Freezing one spin at a time: a lower bound for an acyclic C₁₃H₁₅ anion in the Hubbard model

The neutral parent is C₁₃H₁₅, with the SMILES [CH2]C(=C)C=CC([CH2])=CC([CH2])=CC=C. Its 13 carbons, numbered in that order, have one π orbital each, and the 12 bonds are 1–2–3, 4–5–6–7, 8–9–10, 11–12–13, 2–4, 6–8 and 9–11. The Hamiltonian is H = −t Σ hᵢⱼ + U Σ nᵢ↑nᵢ↓, where hᵢⱼ = Σσ (c†ᵢσ cⱼσ + h.c.) hops along a bond. Here t = 1 and U = 4, so energies are in units of t.

We bound E₀, the lowest energy of this finite lattice model with 14 π electrons, from below using only 13×13 matrices.

Bounds are rounded outwards (lower ones down, upper ones up), unless marked “about”. Gaps and percentages come from the printed numbers.

The Hückel levels are ±2.121, ±1.870, ±1.557, ±1.115, ±0.581 and 0 (three times), so 14 free electrons leave an open shell, with four in the three orbitals at 0. Minimizing the one-body part and the interaction separately gives about −10.49. From above, the best determinant found, with Sᶻ = 1, gives −2.392 and a matrix-product state of bond dimension 200 gives E₀ ≤ −3.771, a correlation energy of 1.379.

Every multiplet has a state with seven electrons of each spin. Write H = H↑ + H↓, where H↑ has the up spins' one-body terms and half of the interaction. The down electrons don't move in H↑ (a Falicov–Kimball model), so its minimum is found by freezing them on seven atoms, raising those by 2, and filling the lowest seven levels. H↓ has the same minimum. There are 1,716 patterns, in 1,254 symmetry classes, and all were bounded in interval arithmetic in 0.1 s. These are the lowest eight and the highest two. A bond is cut if just one of its ends holds a frozen electron.

frozen on | equivalent patterns | bonds cut | moving electrons there | energy ≥
{1, 2, 3, 4, 6, 9, 12} | 1 | 9 | 1.77 | −2.6830
{2, 5, 6, 7, 8, 9, 12} | 1 | 8 | 1.77 | −2.5663
{1, 3, 4, 5, 6, 9, 12} | 1 | 10 | 1.84 | −2.5567
{2, 5, 7, 8, 9, 10, 12} | 1 | 10 | 1.82 | −2.5404
{2, 5, 6, 7, 8, 10, 12} | 1 | 8 | 1.81 | −2.5164
{1, 3, 4, 6, 9, 11, 12} | 1 | 10 | 1.81 | −2.5029
{1, 2, 3, 4, 6, 9, 13} | 1 | 8 | 1.79 | −2.4845
{1, 3, 4, 6, 8, 9, 12} | 1 | 10 | 1.83 | −2.4770
{1, 2, 3, 7, 10, 12, 13} | 1 | 4 | 2.19 | −1.3402
{1, 3, 7, 8, 10, 11, 13} | 1 | 9 | not unique | −1.2985

With {1, 2, 3, 4, 6, 9, 12} frozen, the filled levels are −1.320, −0.971, −0.538, −0.277, 0 (twice) and 0.423, and the next is 2.000. Before rounding, the filled levels add up to the table's first energy, so E₀ ≥ 2×(−2.6830) = −5.3660. That closes 76% of the distance from −10.49 to the upper bound and leaves 116% of the correlation energy.

Nothing yet makes the frozen and the moving electrons share one density, as the two spins do at Sᶻ = 0 in any multiplet. Adding Σ wᵢ(nᵢ↑ − nᵢ↓) to H↑ and subtracting it from H↓ leaves H unchanged, and keeps the halves mirror images. A moving electron now pays wᵢ and a frozen one −wᵢ. The table gives mean densities per spin and atom for the pattern above, each rounded on its own, and tuned values of w, with w₁ = 0.

equivalent atoms | frozen | moving | trial state | w
1, 3 | 1 | 0.19 | 0.50 | 0
2 | 1 | 0.51 | 0.51 | −0.2
4 | 1 | 0.21 | 0.52 | −0.12
5 | 0 | 0.83 | 0.52 | −0.13
6 | 1 | 0.23 | 0.57 | −0.19
7 | 0 | 0.91 | 0.56 | −0.01
8 | 0 | 0.85 | 0.61 | −0.07
9 | 1 | 0.23 | 0.56 | −0.2
10 | 0 | 0.91 | 0.53 | −0.01
11 | 0 | 0.84 | 0.55 | −0.08
12 | 1 | 0.20 | 0.53 | −0.16
13 | 0 | 0.89 | 0.52 | −0.04

lowest patterns now | bonds cut | filled levels' sum ≥ | Σw over the pattern | energy ≥
{1, 2, 3, 4, 6, 9, 13} | 8 | −3.1097 | −0.75 | −2.3597
{1, 3, 4, 6, 9, 11, 12} | 10 | −3.1096 | −0.75 | −2.3596
{1, 3, 4, 6, 9, 12, 13} | 11 | −3.0696 | −0.71 | −2.3596
{1, 2, 3, 4, 6, 9, 12} | 9 | −3.2287 | −0.87 | −2.3587
{1, 2, 3, 5, 7, 9, 12} | 9 | −3.0529 | −0.7 | −2.3529
{1, 2, 3, 4, 6, 10, 11} | 7 | −2.9520 | −0.6 | −2.3520

So E₀ ≥ 2×(−2.3597) = −4.7194, and the gap shrinks by 41%, to 69% of the correlation energy. For other U and electron numbers N the same steps give:

U | N | a lowest pattern at w = 0 | bonds cut | E₀ ≥ | with tuned w | E₀ ≤ (determinant)
−4 | 14 | {2, 5, 7, 8, 10, 11, 13} | 12 | −35.941 | −35.699 | −33.562
0.5 | 14 | {1, 2, 3, 4, 6, 9, 12} | 9 | −13.044 | −12.892 | −12.693
2 | 14 | {1, 2, 3, 4, 6, 9, 12} | 9 | −9.318 | −8.863 | −7.580
8 | 14 | {1, 2, 3, 4, 6, 9, 12} | 9 | 0.754 | 1.417 | 4.022
16 | 14 | {1, 2, 3, 4, 6, 9, 12} | 9 | 10.430 | 10.864 | 13.156
4 | 12 | {5, 7, 8, 10, 11, 13} | 9 | −9.366 | −8.720 | −6.392
4 | 16 | {2, 4, 5, 6, 8, 9, 11, 12} | 5 | 0.681 | 2.011 | 4.180